How much charge puts BH⁵⁺'s 1sσ level at −18?

An electron in ℝ³ has H = −½Δ − λ(5/r_A + 1/r_B) in atomic units, with A and B fixed 0.5 apart. 1sσ is the lowest level with axial angular momentum 0. We enclose the coupling λ at which its energy is −18.

Bounds are rounded outwards (lower ones down, upper ones up), and the denominator ⟨P·WP⟩ is rounded down. Gaps come from the printed bounds.

Put ξ = (r_A+r_B)/0.5, η = (r_B−r_A)/0.5 and ψ = e^(−1.5ξ)P(ξ,η). Times 2r_Ar_B, the equation becomes LP = λWP, with W = 3ξ + 2η ≥ 1 and
LP = −(ξ²−1)(P_ξξ − 3P_ξ) − 2ξ(P_ξ − 1.5P) − (1−η²)(P_ηη − 2.25P) + 2ηP_η.
L is symmetric for the weight e^(−3ξ), under which ξ and η are independent, with ⟨ξ⟩ = 4/3, ⟨ξ²⟩ = 17/9, ⟨η²⟩ = 1/3, ⟨η⁴⟩ = 1/5, ⟨η⁶⟩ = 1/7, ⟨η⁸⟩ = 1/9 and ⟨η¹⁰⟩ = 1/11.

λ is the lowest eigenvalue of this problem, and Temple's bound needs a floor ρ under the second. The values of 1/λ are the eigenvalues of the attraction relative to −½Δ + 18. For one charge Z they are (1/6)Z times 1 (once), 1/2, 1/3, …, from hydrogen's levels at m = 0. By Weyl's inequality, the sum's second is at most A's second plus B's first. So 1/λ₂ ≤ (5/6)(1/2) + (1/6)(1), and ρ = 12/7 will do. Adding the two top ones already gives λ ≥ 1.

L acts as
L(1) = 2.25 + 3ξ − 2.25η²,
L(η) = 4.25η + 3ξη − 2.25η³,
L(η²) = −2 + 8.25η² + 3ξη² − 2.25η⁴,
L(η³) = −6η + 14.25η³ + 3ξη³ − 2.25η⁵,
so P = 3 + 4η + 3η² + η³ has LP = 0.75 + 9ξ + 11η + 12ξη + 18η² + 9ξη² + 5.25η³ + 3ξη³ − 6.75η⁴ − 2.25η⁵ and WP = 9ξ + 6η + 12ξη + 8η² + 9ξη² + 6η³ + 3ξη³ + 2η⁴.
Then ⟨P·LP⟩/⟨P·WP⟩ ≈ 140.643/125.219, the mean, is between 1.1231 and 1.1232, so λ ≤ 1.1232. The residual f = LP − 1.12WP is
0.75 − 1.08ξ + 4.28η − 1.44ξη + 9.04η² − 1.08ξη² − 1.47η³ − 0.36ξη³ − 8.99η⁴ − 2.25η⁵.
Averaged over η, f² is about 6.832 − 8.538ξ + 3.094ξ², and its exact coefficients give ⟨f²⟩ ≤ 1.30. The variance is at most ⟨f²/W⟩/⟨P·WP⟩, and W ≥ 1 puts that under 1.30/(1×125.219) ≤ 0.0104. Temple's bound, mean − variance/(ρ − mean), is λ ≥ 1.1231 − 0.0104/(12/7 − 1.1232) ≥ 1.105.

Goerisch's device recovers what W ≥ 1 wastes: for any polynomial w, ⟨f²/W⟩ ≤ 2⟨fw⟩ − ⟨Ww²⟩ + ⟨(f−Ww)²⟩/1. From 1.30 at w = 0, the best w of degrees (0,1) in ξ and η gives 1.29 (λ ≥ 1.1056), (1,2) gives 0.938 (λ ≥ 1.1104), (1,4) gives 0.282 (λ ≥ 1.1192), (2,6) gives 0.258 (λ ≥ 1.1196) and (4,8) gives 0.255 (λ ≥ 1.1196).

At w = 0, dropping any term but the 3 from 3 + 4η + 3η² + η³ leaves only λ ≤ 1.30 without 4η, [0.39, 1.19] without 3η² and [1.02, 1.13] without η³.

Lehmann's method maximizes Temple's bound over all P of given degrees in ξ and η, still with ρ = 12/7. The small w has the same degrees as P, and the large w, which the gap refers to, one more in ξ and two more in η. Each row raises whichever degree turns out to help more.
degrees | λ ≥ (small w) | λ ≥ (large w) | λ ≤ | gap/λ | time
(0,0) | none | 0.741 | 1.375 | 56% | 2 ms
(0,1) | 0.817 | 1.047 | 1.170 | 11% | 3 ms
(0,2) | 1.076 | 1.107 | 1.128 | 1.9% | 4 ms
(0,3) | 1.1132 | 1.1199 | 1.1229 | 0.27% | 6 ms
(0,4) | 1.1177 | 1.1215 | 1.1227 | 0.11% | 8 ms
(1,4) | 1.12184 | 1.12213 | 1.12228 | 0.013% | 20 ms
(1,5) | 1.122051 | 1.122212 | 1.122269 | 0.0051% | 30 ms
(2,5) | 1.1222367 | 1.1222536 | 1.1222610 | 0.00066% | 70 ms
(3,5) | 1.1222522 | 1.1222574 | 1.1222606 | 0.00029% | 0.2 s

By scaling, charges 5 and 1 at the distance 0.5λ have the energy (−18)/λ². By the virial theorem, distance times energy falls as they part, so BH⁵⁺ at 0.5 has 1sσ above (−18)/1.122257 ≥ −16.04.